A lower bound from overlapping impurity models for an 11-site piece of the triangular lattice in the Hubbard model

The sites, with one orbital each, lie on a triangular grid:

   1   2   3       4
 5   6   7   8   9  10
          11

The 17 nearest-neighbour bonds are 1–2–3, 5–6–7–8–9–10, 1–5, 1–6, 2–6, 2–7, 3–7, 3–8, 4–9, 4–10, 7–11 and 8–11. The Hamiltonian is H = −t Σ hᵢⱼ + U Σ nᵢ↑nᵢ↓, where hᵢⱼ = Σσ (c†ᵢσ cⱼσ + h.c.) hops along a bond. Here t = 1 and U = 2, so energies are in units of t.

We bound E₀, the lowest energy of this finite lattice model with 12 electrons, by writing H as small impurity models plus free electrons.

Bounds are rounded outwards (lower ones down, upper ones up). Gaps and their percentages come from the printed numbers.

The one-electron levels are −3.554, −2.318, −1.809, −0.496, 0.163, 0.668, 0.799, 1, 1.601, 1.882 and 2.064, so 12 free electrons close a shell below a gap of 0.131. The best determinant found, which breaks spin symmetry with |n↑ − n↓| up to 0.57, gives −8.245 and a Lanczos vector of spin 1 over 213,444 determinants gives E₀ ≤ −8.800. The difference, 0.555, serves as the correlation energy.

Let P be the spin-summed density matrix of free electrons at a temperature τ. For τ = 2, the best of seven tried for single sites, the chemical potential is 0.50 and the occupations, each rounded from its full value, are 1.77, 1.61, 1.52, 1.24, 1.08, 0.96, 0.92, 0.87, 0.73, 0.67 and 0.63. In P, site i is tied to just one other orbital, its bath fᵢ ∝ Σ Pᵢⱼcⱼ over j ≠ i. Since 2n↑n↓ = (n − 1)² + (n − 1), we take from H, for each site, the two-orbital piece (nᵢ − 1)² − vΣσ(c†ᵢσfᵢσ + h.c.) + a(nᵢ − 1) + b(Σσ f†ᵢσfᵢσ − 1), with fᵢ normalized. What remains has no interaction, and the lowest energies of all the parts add up to a lower bound, although the fᵢ overlap. A piece's lowest energy is taken over all electron numbers. Below, fᵢ is row i of 100P, rounded and without its smallest entries, for the first of the equivalent sites; v, a and b are tuned; and the slack is the piece's mean in the symmetry-averaged trial state less its bound.

sites | fᵢ ∝ | v | a | b | energy ≥ | slack
1 | 22c₅ + 21c₂ + 21c₆ − 2c₇ | 0.51 | −0.6 | −0.39 | −0.6436 | 0.094
2 | 21c₁ + 21c₃ + 20c₆ + 20c₇ − 2c₅ − 2c₈ − 2c₁₁ | 0.6 | −0.59 | −0.5 | −0.8014 | 0.095
3 | 21c₂ + 21c₈ + 20c₇ − 2c₆ − 2c₁₁ | 0.5 | −0.69 | −0.38 | −0.6425 | 0.113
4, 10 | 23c₁₀ + 22c₉ | 0.56 | −0.51 | −0.47 | −0.7276 | 0.076
5 | 22c₁ + 22c₆ − 2c₂ − 2c₇ | 0.48 | −0.66 | −0.35 | −0.5990 | 0.101
6 | 22c₅ + 21c₁ + 20c₂ + 20c₇ − 2c₃ − 2c₈ | 0.73 | −0.52 | −0.7 | −1.0487 | 0.081
7 | 21c₁₁ + 20c₂ + 20c₃ + 20c₆ + 20c₈ − 2c₁ − 2c₅ | 0.83 | −0.63 | −0.8 | −1.2383 | 0.062
8 | 22c₉ + 22c₁₁ + 21c₃ + 20c₇ − 2c₂ − 2c₆ | 0.65 | −0.67 | −0.55 | −0.8953 | 0.060
9 | 22c₄ + 22c₈ + 22c₁₀ | 0.54 | −0.51 | −0.45 | −0.6959 | 0.098
11 | 22c₈ + 21c₇ − 2c₂ − 2c₃ | 0.37 | −0.74 | −0.24 | −0.4366 | 0.094

The 11 pieces add up to at least −8.4565. H's one-body matrix less theirs has eigenvalues e = 0.597, 0.650, 0.751, 0.815, 0.941, 0.946, 0.949, 0.972, 1.565, 1.739 and 2.006, and the remainder is Σ e(n − 1) over those orbitals, plus (U/2)(12 − 11) = 1. With 12 electrons Σ e(n − 1) is at least −2.532, so E₀ ≥ 1 − 2.532 − 8.4565 = −9.9885. The 11 pieces' slacks add up to 0.950, which is 80% of the 1.1885 between this and the upper bound. The pieces take so much hopping that the gap at the Fermi level shrinks from 0.131 to almost nothing in the remainder.

With P unrounded, τ sets how far the baths reach. A piece can also be a bond with its baths (orthogonalized to it and each other), any one-body terms and tuned shares of U. Each bound is found and verified in about 0.3 s for sites and 1.9 s for bonds, and gaps are shares of the correlation energy.

τ | neighbours' share of Σ Pᵢⱼ², i ≠ j | E₀ ≥ from 11 sites | gap | E₀ ≥ from 17 bonds | gap
0.1 | 79% | −10.495 | 305% | −9.555 | 136%
0.2 | 81% | −10.401 | 288% | −9.552 | 135%
0.3 | 84% | −10.299 | 270% | −9.524 | 130%
0.5 | 89% | −10.141 | 242% | −9.489 | 124%
0.7 | 93% | −10.036 | 223% | −9.470 | 121%
1 | 96% | −9.968 | 210% | −9.471 | 121%
2 | 99% | −9.932 | 204% | −9.555 | 136%

Without baths, the bounds and gaps are −12.514 (669%) for sites, −11.849 (549%) for bonds, −10.502 (307%) for triples and −9.930 (204%) for connected sets of four. At best, −9.470 ≤ E₀ ≤ −8.800. At other U, the best of those temperatures give:

U | best determinant | E₀ ≤ | τ | E₀ ≥ from sites | gap | τ | E₀ ≥ from bonds | gap
0.5 | −12.997 | −13.048 | 0.2 | −13.364 | 620% | 0.1 | −13.183 | 265%
1 | −11.351 | −11.515 | 2 | −12.145 | 384% | 0.1 | −11.850 | 204%
4 | −3.171 | −4.452 | 2 | −6.401 | 152% | 1 | −5.578 | 88%
8 | 3.088 | 1.773 | 2 | −1.039 | 214% | 2 | 0.216 | 118%